The best shape of cluster for the Kondo–Heisenberg model on the fluorite net at n = 2/3

Spin-½ electrons move on an infinite three-dimensional lattice with sites A, B and C in each cell. Each site i also has a localized spin ½, labelled i′. Each cell's bonds, with the far end's cell offset in brackets, are A–B, A–C, A–C(1,0,0), B–A(1,0,0), A–C(0,1,0), B–A(0,1,0), A–C(0,0,1), B–A(0,0,1). Coordination numbers are 8 for A, and 4 for B and C.

  H = Σ_bonds [−t T_ij + J′ S_i′·S_j′] + Σ_sites J_K S_i·S_i′,

with T_ij = Σ_σ (c†_iσ c_jσ + h.c.), n_i = n_i↑ + n_i↓ and S_i the spin at i. Here t = 1, J′ = 2 and J_K = −8. There are n = 2/3 electrons per site, or 2 per cell, and e is the ground-state energy per site.

Which of these clusters of four sites gives the highest lower bound on e? Sites are named by position, so B100 is site B of cell (1,0,0).
  (a) A000 B000 A001 C010
  (b) A000 B000 A001 A010
  (c) A000 B000 C001 C010
  (d) A000 B000 A001 C001

Bounds are rounded outwards (lower ones down, upper ones up). Gaps come from the printed numbers.

Averaging a ground state over the lattice's symmetries keeps its energy and gives equivalent terms equal means. The equivalent sites are B ~ C. So if a cluster operator h has the same total coefficient, for each type of term, as one cell of H − μ Σ n_i, then 3e − 2μ = ⟨h⟩, which is at least the lowest level λ of h over all sectors of particle number and Sᶻ. Each bound has its own best μ, and a cluster's means refer to a mixture of the lowest states of h with the right density. A cell has eight bonds, so with the sites numbered as listed, equal weights are:
cluster | bonds | shape | weight of a bond | of a site (A, B)
(a) | 12 14 23 | path | 8/3 | 1/2, 1
(b) | 12 23 24 | star | 8/3 | 1/3, 2
(c) | 12 13 14 | star | 8/3 | 1, 2/3
(d) | 12 14 23 34 | 4-ring | 2 | 1/2, 1

Upper bounds come from trial states. Uncorrelated sites, filled at random so as to minimize just the on-site terms, have energy −4/3. A Fermi sea among frozen local spins (a net spin of 0.17 per site) gives e ≤ −3.5544. Separate rods holding 9/16 of the bonds, in matrix-product states of bond dimension 50, give e ≤ −2.8827. A gap is the distance from a lower bound to −3.5544, relative to the energy −4/3 + 3.5544 ≈ 2.2211 gained over the uncorrelated sites.

Each bound is at its best μ. N lists the particle numbers in one optimal mixture, with uncertified probabilities.
cluster | equal weights | optimized weights | gap | N | seconds
(a) | −6.5240 | −6.2430 | 121% | 2 (0.19), 3 (0.81) | 0.4
(b) | −5.6575 | −5.6575 | 95% | 2 (0.90), 3 (0.10) | 0.2
(c) | −5.7748 | −5.7748 | 100% | 2 (0.46), 3 (0.54) | 0.2
(d) | −5.8171 | −5.8171 | 102% | 2 (0.65), 4 (0.35) | 0.2

Cluster (b) is best either way. More bonds do not settle it: (d) has 4, against 3 in (b). Reweighting helps (a) most, by 0.2810.

The weights of (a), at μ = −3.15, round to
  h = −3.44 T_12 − 1.97 T_14 − 2.59 T_23 − 5.57 S_1·S_1′ − 2.43 S_3·S_3′ − 12.29 S_2·S_2′ − 3.71 S_4·S_4′ + 8 S_1′·S_2′ + 3.63 S_1′·S_4′ + 4.37 S_2′·S_3′ + 2.29 n_1 + 0.86 n_3 + 4.97 n_2 + 1.33 n_4.
With 0, 1, 2, … electrons the lowest levels are about −8.00, −10.30, −12.433, −12.428, −12.33, −9.47, −6.41, 1.48, 10.90. The proved minimum gives e ≥ [−12.4330 − 3.15 × 2]/3 ≥ −6.2444. A separate certificate, not shown, has less rounded coefficients, and its own minimum over all particle numbers gives −6.2430.

For (b) the weights, at μ = −1.64, round to
  h = −8(T_12 + T_23 + T_24)/3 − 8(S_1·S_1′ + S_3·S_3′ + S_4·S_4′)/3 − 16 S_2·S_2′ + 16(S_1′·S_2′ + S_2′·S_3′ + S_2′·S_4′)/3 + 1.64(n_1 + n_3 + n_4)/3 + 3.28 n_2.
The levels are about −6.67, −11.04, −13.693, −13.692, −13.690, −12.58, −11.47, −6.27, 3.17. The proved minimum gives e ≥ [−13.6926 − 1.64 × 2]/3 ≥ −5.6576. A separate certificate with less rounded coefficients gives −5.6575.

The gap 2.1031 of (b) splits among the terms of H by the difference of their uncertified means:
term | coefficient per site | mean in the bound | in the best trial state | part of the gap
T_ij | −8/3 | 1.0454 | 0.5096 | 1.429
S_i·S_i′ on A | −8/3 | 0.0531 | 0.1603 | −0.286
S_i·S_i′ on B and C | −16/3 | 0.1084 | 0.0815 | 0.143
S_i′·S_j′ | 16/3 | −0.4032 | −0.2500 | 0.817

Two shapes can share H, each adding its own λ. Pairing (b) with (d) gives −5.5639, with (c) −5.6300 and with (a) −5.6570.

Result: −5.5639 ≤ e ≤ −3.5544, a gap of 90%. The lower bound comes from pairing (b) with (d), by a separate certificate that is not shown.

With J_K and J′ tripled, the optimized bounds become (a) −12.9152, (b) −11.8793, (c) −11.8332 and (d) −12.5360, so now (c) is best.